Ground state of 19 particles with the Riesz repulsion 1/r² on an open cylinder

19 identical classical particles lie on the cylinder ρ = 1, 0 ≤ z ≤ 8 (ρ is the distance from the z axis). Each of the 171 pairs adds v = 1/r², with r the straight-line distance. Enclose the lowest energy E₀ over all configurations.

Bounds are rounded outwards (lower ones down, upper ones up) after allowing for numerical error, which can move even a round value. Gaps come from the printed bounds.

The tangent in r² at r = 5.99 gives v ≥ 0.055741 − 0.00077678r² (rounded outwards). All points lie in a ball of squared radius 17, so Σ_pairs r² ≤ 6137, and E₀ ≥ 4.7. A regular 19-gon at ρ = 1 has the distances 0.329, 0.649, 0.952, 1.228, 1.471, 1.674, 1.832, 1.939, 1.993. Unrounded, they give v = 9.228, 2.371, 1.104, 0.6627, 0.4619, 0.3567, 0.2981, 0.2660, 0.2517, so E₀ ≤ 286.

The best of 600 numerical descents (point group Cs), with its particles grouped by place on the meridian, and with distances and energies from the unrounded positions:
particles | ρ | z | azimuths φ (°) | nearest r | Σv within
4 | 1 | 0 | 0 87 180 267 | 1.377 | 2.505
2 | 1 | 1.54 to 1.55 | 134 314 | 1.68 to 1.74 | 0.250
2 | 1 | 2.554 | 50 217 | 1.675 | 0.253
1 | 1 | 3.533 | 314 | 1.754 | 0
1 | 1 | 3.98 | 134 | 1.754 | 0
2 | 1 | 4.769 | 31 237 | 1.737 | 0.264
3 | 1 | 6.21 to 6.29 | 80 187 314 | 1.61 to 1.79 | 1.013
4 | 1 | 8 | 42 134 225 314 | 1.4 to 1.43 | 2.501
Pairs between rows add 17.003. The total, verified and rounded up, gives E₀ ≤ 23.789.

Let K(x, x′) = Σ_m K_m(s, s′) cos m(φ − φ′), s being the place on the meridian. If each K_m is a positive semidefinite form in a few functions of s, then Σ_ij K, with i = j included, is a sum of squares. Subtracting it and sharing the one-body terms among the pairs gives E₀ ≥ 171 min [v − 2K(x, x′) + W(x) + W(x′)] with W = −K(x, x)/18. With functions adapted to the trial configuration above, a semidefinite program picks K at sampled positions, and the minimum is then bounded rigorously on small cells that cover all positions. Its dual, the relaxed optimum, is a pair distribution that no configuration need have. The table gives its (uncertified) particle count and mean z in zones cut midway between the rows above. Gaps are relative to 19a|v′(a)| = 14.7, with a = 1.61 the median nearest distance.
functions for m = 0, 1, … | relaxed optimum | lower bound | gap | seconds
5 3 | 5.47 at 0.01, 0.59 at 1.11, 2.87 at 2.64, 0.27 at 3.64, 0.7 at 4.03, 2.46 at 5.21, 0.91 at 6.19, 5.73 at 7.97 | 18.21 | 38% | 4.7
7 5 3 | 4.78 at 0.02, 1.76 at 1.67, 1.15 at 2.71, 1.69 at 3.23, 0.51 at 4.11, 2.64 at 5.04, 1.71 at 6.33, 4.76 at 7.98 | 21.58 | 15% | 5.0
10 8 7 3 | 4.16 at ≈0, 2.26 at 1.66, 1.18 at 2.43, 1.54 at 3.38, 0.93 at 4.07, 2 at 4.9, 2.77 at 6.24, 4.16 at 8 | 23.450 | 2.3% | 5.8
13 12 11 9 6 | 3.96 at ≈0, 2.78 at 1.67, 0.65 at 2.9, 2.02 at 3.29, 0.22 at 4.05, 2.58 at 4.79, 2.83 at 6.31, 3.96 at 8 | 23.696 | 0.63% | 15
13 12 12 12 11 9 5 | 3.97 at ≈0, 2.71 at 1.67, 0.58 at 2.71, 2.08 at 3.28, 0.38 at 4.04, 2.49 at 4.81, 2.83 at 6.31, 3.96 at 8 | 23.705 | 0.57% | 20

A harmonic costs nothing on a thin ring where its own sum vanishes. On the trial's first row of 4, the unrounded angles give Σ_ij cos m(φ − φ′) = 2×10⁻⁵, 0.04, 0.0001, 15.83, 0.0005, 0.38 for m = 1 to 6. Of the best kernel's gap of 0.084 (with shares from unrounded values), 31% is the trial's Σ_ij K, led by m = 1 (9%), m = 0 (7%), m = 2 (6%) and m = 4 (5%). Passing from sampled positions to whole cells loses 24%, and the rest is pairs above the minimum.

The number n of particles with 3 < z < 5 is 4 in the trial and 4.61 in the best kernel's relaxed optimum. Adding up the table's zones by their means would give 4.95, but the cut runs through a zone. Once n is fixed, pairs with two, one or no particles there can have separate minima. For n = 4 a new kernel gives 6 × 0.1385308 + 60 × 0.1385815 + 105 × 0.1385803 ≥ 23.697. One more kernel is made for n = 0 to 3 together and one for n = 5 to 19 together (26 s in all), and each n takes the best bound from any kernel, the earlier ones included. That is 23.705 for every n. No value of n is ruled out. In all, 23.705 ≤ E₀ ≤ 23.789, a gap of 0.57% against the tangent's 130%.